A sum of squares for two coupled anharmonic coordinates

(a) A particle in two dimensions has H = −∇² + V with V = x⁴ + x²y²/2 + 2y⁴ + 4x² + 4xy + 4y² (ħ²/2m = 1). E₀ is its lowest energy. Enclose E₀ between a sum of squares and a Gaussian.
(b) As in (a), with V = 2x⁴ + x²y²/2 + 2y⁴ + 4x² + 4xy + 4y².
(c) As in (a), with V = 4x⁴ + x²y²/2 + 2y⁴ + 4x² + 4xy + 4y².

Bounds are rounded outwards (lower ones down, upper ones up). Gaps and percentages come from the rounded numbers as printed.

(a) For any real vector field W, H = ΣAᵢ†Aᵢ + U with Aᵢ = ∂ᵢ + Wᵢ and U = V + div W − |W|². So E₀ ≥ min U.

W = (5x/3, 5y/3) has div W = 10/3 and |W|² = 25x²/9 + 25y²/9, so
  U = x⁴ + x²y²/2 + 2y⁴ + 11x²/9 + 4xy + 11y²/9 + 10/3
    = (x² − 7/18)² + 2(y² − 7/36)² + x²y²/2 + 2(x + y)² + 671/216
and E₀ ≥ 671/216 > 3.106.

W = (43x/20 + 9y/20, 9x/20 + 9y/4) has div W = 22/5 and |W|² = 193x²/40 + 99xy/25 + 1053y²/200, so
  U = x⁴ + x²y²/2 + 2y⁴ − 33x²/40 + xy/25 − 253y²/200 + 22/5
    = (x² + y²/5 − 33/80)² + (49/25)(y² − 2/7)² + (1/10)(xy + 1/5)² + y²/50 + 130107/32000
and E₀ ≥ 130107/32000 > 4.065.

Upper bound. Let ψ² be Gaussian with covariance C = [[α, κ], [κ, β]] and mean 0, so that its kinetic energy is tr C⁻¹/4. Here ⟨V⟩ = 3α² + αβ/2 + κ² + 6β² + 4α + 4κ + 4β. With α = 1/5, β = 1/5 and κ = −1/50, E₀ ≤ (125/99 + 125/99) + (3/25 + 51/2500 + 6/25 + 4/5 − 2/25 + 4/5) < 4.426.

So 4.065 ≤ E₀ ≤ 4.426, a gap of 8.2% of the zero-point energy. Numerically (uncertified) E₀ ≈ 4.3920. On the same scale the lower bounds 3.106 and 4.065 miss it by 29% and 7.4%, and the upper by 0.77%.

(b) W = (5x/3, 5y/3) has div W = 10/3 and |W|² = 25x²/9 + 25y²/9, so
  U = 2x⁴ + x²y²/2 + 2y⁴ + 11x²/9 + 4xy + 11y²/9 + 10/3
    = 2(x² + y²/8 − 7/36)² + (63/32)(y² − 14/81)² + 2(x + y)² + 2332/729
and E₀ ≥ 2332/729 > 3.198.

Upper bound. Here ⟨V⟩ = 6α² + αβ/2 + κ² + 6β² + 4α + 4κ + 4β. With α = 1/5, β = 1/5 and κ = −1/50, E₀ ≤ (125/99 + 125/99) + (6/25 + 51/2500 + 6/25 + 4/5 − 2/25 + 4/5) < 4.546.

So 3.198 ≤ E₀ ≤ 4.546, a gap of 30% of the zero-point energy. Numerically (uncertified) E₀ ≈ 4.5240. On the same scale the lower bound misses it by 29%, and the upper by 0.49%.

(c) W = (2x, 2y) has div W = 4 and |W|² = 4x² + 4y², so
  U = 4x⁴ + x²y²/2 + 2y⁴ + 4xy + 4
    = 4(x² + y²/16 − 1/4)² + (127/64)(y² − 60/127)² + 2(x + y)² + 420/127
and E₀ ≥ 420/127 > 3.30.

W = (29x/12 + 5y/12, 5x/12 + 9y/4) has div W = 14/3 and |W|² = 433x²/72 + 35xy/9 + 377y²/72, so
  U = 4x⁴ + x²y²/2 + 2y⁴ − 145x²/72 + xy/9 − 89y²/72 + 14/3
    = 4(x² − 145/576)² + 2(y² − 89/288)² + (1/2)(xy + 1/9)² + 349693/82944
and E₀ ≥ 349693/82944 > 4.21.

Upper bound. Here ⟨V⟩ = 12α² + αβ/2 + κ² + 6β² + 4α + 4κ + 4β. With α = 1/5, β = 1/5 and κ = −3/100, E₀ ≤ (500/391 + 500/391) + (12/25 + 209/10000 + 6/25 + 4/5 − 3/25 + 4/5) < 4.78.

So 4.21 ≤ E₀ ≤ 4.78, a gap of 12% of the zero-point energy. Numerically (uncertified) E₀ ≈ 4.732. On the same scale the lower bounds 3.30 and 4.21 miss it by 30% and 11%, and the upper by 1.0%.